Tangent bounds for a 3D quantum dot with 10 electrons (6 up, 4 down) at coupling 8

In the 3D continuum and in oscillator units, 10 electrons (6 up, 4 down) have H = Σ (pᵢ² + rᵢ²)/2 + Σ 8/rᵢⱼ, with 45 pairs. Bound the lowest energy E.

Final and intermediate bounds are rounded outwards (lower ones down, upper ones up), with their coefficients rounded in the safe direction. Gaps come from the printed bounds.

1. No repulsion. The shells hold 1, 3, 2 up and 1, 3 down, with ten quanta in all, so E ≥ 10 + 15 = 25.

2. One tangent. 1/r is convex in r², so 1/r ≥ 3/(2d) − r²/(2d³) for any d > 0, which leaves a solvable oscillator. The sum of rᵢⱼ² is the particle number times the sum of squared distances from the centre of mass, so only the relative modes soften, to a frequency Ω. Here Ω² = 1 − 80/d³ and the constant is 540/d. Filling shells, the relative modes give at least (47/2)Ω. At and near the optimized d:
d = 4.4: Ω = √(1 − 80/4.4³) ≥ 0.2466 and E ≥ 3/2 + (47/2)·0.2466 + 540/4.4 ≥ 130.0
d = 5.5: Ω = √(1 − 80/5.5³) ≥ 0.7205 and E ≥ 3/2 + (47/2)·0.7205 + 540/5.5 ≥ 116.6

3. Onsager's smearing. Smear each electron over a ball of radius 0.46R, which can only lower the repulsion, and add an opposite ball of charge 10 and radius R at their centre of mass. The field's energy is positive, a ball's own is 0.6Q²/radius, and the big one's potential at a distance s is at least 10(3R² − s²)/(2R³). So Σ 1/rᵢⱼ ≥ C/R − Σ rᵢⱼ²/(2R³), with C = 1.5·10² − 0.3·10²·0.46² − 0.6·10² − 0.6·10/0.46 ≥ 70.60, where step 2 had 67.5.
R = 4.4: Ω = √(1 − 80/4.4³) ≥ 0.2466 and E ≥ 3/2 + (47/2)·0.2466 + 564.8/4.4 ≥ 135.6

4. A determinant. Fill the unit oscillator's orbitals, labelled by Cartesian quanta: (0,0,0) (1,0,0) (0,1,0) (0,0,1) (1,1,0) (1,0,1) for spin up; (0,0,0) (1,0,0) (0,1,0) (0,0,1) for spin down. The pair distribution follows from the form factors ⟨a|e^(ik·r)|b⟩, quoted without e^(−x/2), where x = k²/2. Each mode contributes the Laguerre polynomial Lₙ(y) on the diagonal, and the squared modulus (m!/n!)y^(n−m)[Lₘ^(n−m)(y)]² between m < n quanta, with y half the square of that component of k.
Averaged over directions, the square of the diagonal form factors' sum is 100 − 200x/3 + 208x²/15 − 32x³/35 + 8x⁴/315.
Exchange removes the sum of all squared moduli, 6 + 5x²/3 + 8x⁴/315 (spin up) and 4 + x² (spin down).
Halving the rest, Σ⟨e^(ik·rᵢⱼ)⟩ = (45 − 100x/3 + 5.6x² − 16x³/35)e^(−x). By Fourier transformation, xʲe^(−x) adds to ⟨rˢ⟩ the Gaussian's value times (−s/2)(1 − s/2)…(j − 1 − s/2).
In Σ⟨1/rᵢⱼ⟩ the powers of x count as 1, 1/2, 3/4, 15/8 times √(2/π), which gives (45 − 50/3 + 4.2 − 6/7)·√(2/π) ≤ 25.274.
No particle can lose a quantum, so the centre of mass is in its ground state, and the relative motion has the oscillator energy 10 + 27/2 = 47/2, half of it kinetic.

5. The upper bound. Stretching only the relative coordinates by t gives ⟨H⟩ ≤ 3/2 + 47/(4t²) + 47t²/4 + 202.20/t. At t = 2.1, E ≤ 152.3.

Result: 135.6 ≤ E ≤ 152.3. Relative to the trial energy's rise above step 1, 127.3, the gaps are 17.5% (one tangent) and 13.1% (Onsager). The trial state's pairs have an rms distance of 2.1·√(10·(47/2)/45) ≈ 4.80 and a mean 1/r of 0.267, where step 2's tangent at d = 4.4 credits them with 0.206.

The smearing and the same determinant at other couplings, with gaps relative to the upper bound's rise above 25:
Coupling 1.6: 54.234 ≤ 3/2 + (47/2)·√(1 − 16/2.9³) + 112.96/2.9 ≤ E ≤ 3/2 + (47/4)(1.35² + 1/1.35²) + 40.4384/1.35 ≤ 59.316, a gap of 14.8%
Coupling 4.8: 98.99 ≤ 3/2 + (47/2)·√(1 − 48/3.8³) + 338.88/3.8 ≤ E ≤ 3/2 + (47/4)(1.8² + 1/1.8²) + 121.3152/1.8 ≤ 110.60, a gap of 13.6%
Coupling 12: 175.64 ≤ 3/2 + (47/2)·√(1 − 120/5³) + 847.2/5 ≤ E ≤ 3/2 + (47/4)(2.4² + 1/2.4²) + 303.288/2.4 ≤ 197.59, a gap of 12.7%
Coupling 20: 244.6 ≤ 3/2 + (47/2)·√(1 − 200/5.9³) + 1412/5.9 ≤ E ≤ 3/2 + (47/4)(2.8² + 1/2.8²) + 505.48/2.8 ≤ 275.7, a gap of 12.4%
Coupling 40: 385.7 ≤ 3/2 + (47/2)·√(1 − 400/7.4³) + 2824/7.4 ≤ E ≤ 3/2 + (47/4)(3.5² + 1/3.5²) + 1010.96/3.5 ≤ 435.3, a gap of 12.1%

Second case. 10 electrons (6 up, 4 down) have H = Σ (pᵢ² + rᵢ²)/2 + Σ 1/rᵢⱼ, with 45 pairs.

1. No repulsion. As in the last case.

2. One tangent. Here Ω² = 1 − 10/d³ and the constant is 67.5/d. Filling shells, the relative modes give at least (47/2)Ω. At and near the optimized d:
d = 2.4: Ω = √(1 − 10/2.4³) ≥ 0.5259 and E ≥ 3/2 + (47/2)·0.5259 + 67.5/2.4 ≥ 41.98
d = 2.7: Ω = √(1 − 10/2.7³) ≥ 0.7013 and E ≥ 3/2 + (47/2)·0.7013 + 67.5/2.7 ≥ 42.98
d = 3.4: Ω = √(1 − 10/3.4³) ≥ 0.8634 and E ≥ 3/2 + (47/2)·0.8634 + 67.5/3.4 ≥ 41.64

3. Onsager's smearing. Smear each electron over a ball of radius 0.46R, which can only lower the repulsion, and add an opposite ball of charge 10 and radius R at their centre of mass. The field's energy is positive, a ball's own is 0.6Q²/radius, and the big one's potential at a distance s is at least 10(3R² − s²)/(2R³). So Σ 1/rᵢⱼ ≥ C/R − Σ rᵢⱼ²/(2R³), with C = 1.5·10² − 0.3·10²·0.46² − 0.6·10² − 0.6·10/0.46 ≥ 70.60, where step 2 had 67.5.
R = 2.7: Ω = √(1 − 10/2.7³) ≥ 0.7013 and E ≥ 3/2 + (47/2)·0.7013 + 70.6/2.7 ≥ 44.12

4. A determinant. As in the last case.

5. The upper bound. Stretching only the relative coordinates by t gives ⟨H⟩ ≤ 3/2 + 47/(4t²) + 47t²/4 + 25.274/t. At t = 1.24, E ≤ 47.60.

Result: 44.12 ≤ E ≤ 47.60. Relative to the trial energy's rise above step 1, 22.6, the gaps are 20.4% (one tangent) and 15.4% (Onsager). The trial state's pairs have an rms distance of 1.24·√(10·(47/2)/45) ≈ 2.83 and a mean 1/r of 0.453, where step 2's tangent at d = 2.7 credits them with 0.352.

The smearing and the same determinant at other couplings, with gaps relative to the upper bound's rise above 25:
Coupling 0.2: 29.122 ≤ 3/2 + (47/2)·√(1 − 2/2.33³) + 14.12/2.33 ≤ E ≤ 3/2 + (47/4)(1.05² + 1/1.05²) + 5.0548/1.05 ≤ 29.927, a gap of 16.3%
Coupling 0.6: 36.888 ≤ 3/2 + (47/2)·√(1 − 6/2.5³) + 42.36/2.5 ≤ E ≤ 3/2 + (47/4)(1.15² + 1/1.15²) + 15.1644/1.15 ≤ 39.111, a gap of 15.8%
Coupling 1.5: 52.605 ≤ 3/2 + (47/2)·√(1 − 15/2.87³) + 105.9/2.87 ≤ E ≤ 3/2 + (47/4)(1.33² + 1/1.33²) + 37.911/1.33 ≤ 57.432, a gap of 14.9%
Coupling 2.5: 68.09 ≤ 3/2 + (47/2)·√(1 − 25/3.2³) + 176.5/3.2 ≤ E ≤ 3/2 + (47/4)(1.5² + 1/1.5²) + 63.185/1.5 ≤ 75.29, a gap of 14.3%
Coupling 5: 101.46 ≤ 3/2 + (47/2)·√(1 − 50/3.84³) + 353/3.84 ≤ E ≤ 3/2 + (47/4)(1.8² + 1/1.8²) + 126.37/1.8 ≤ 113.41, a gap of 13.5%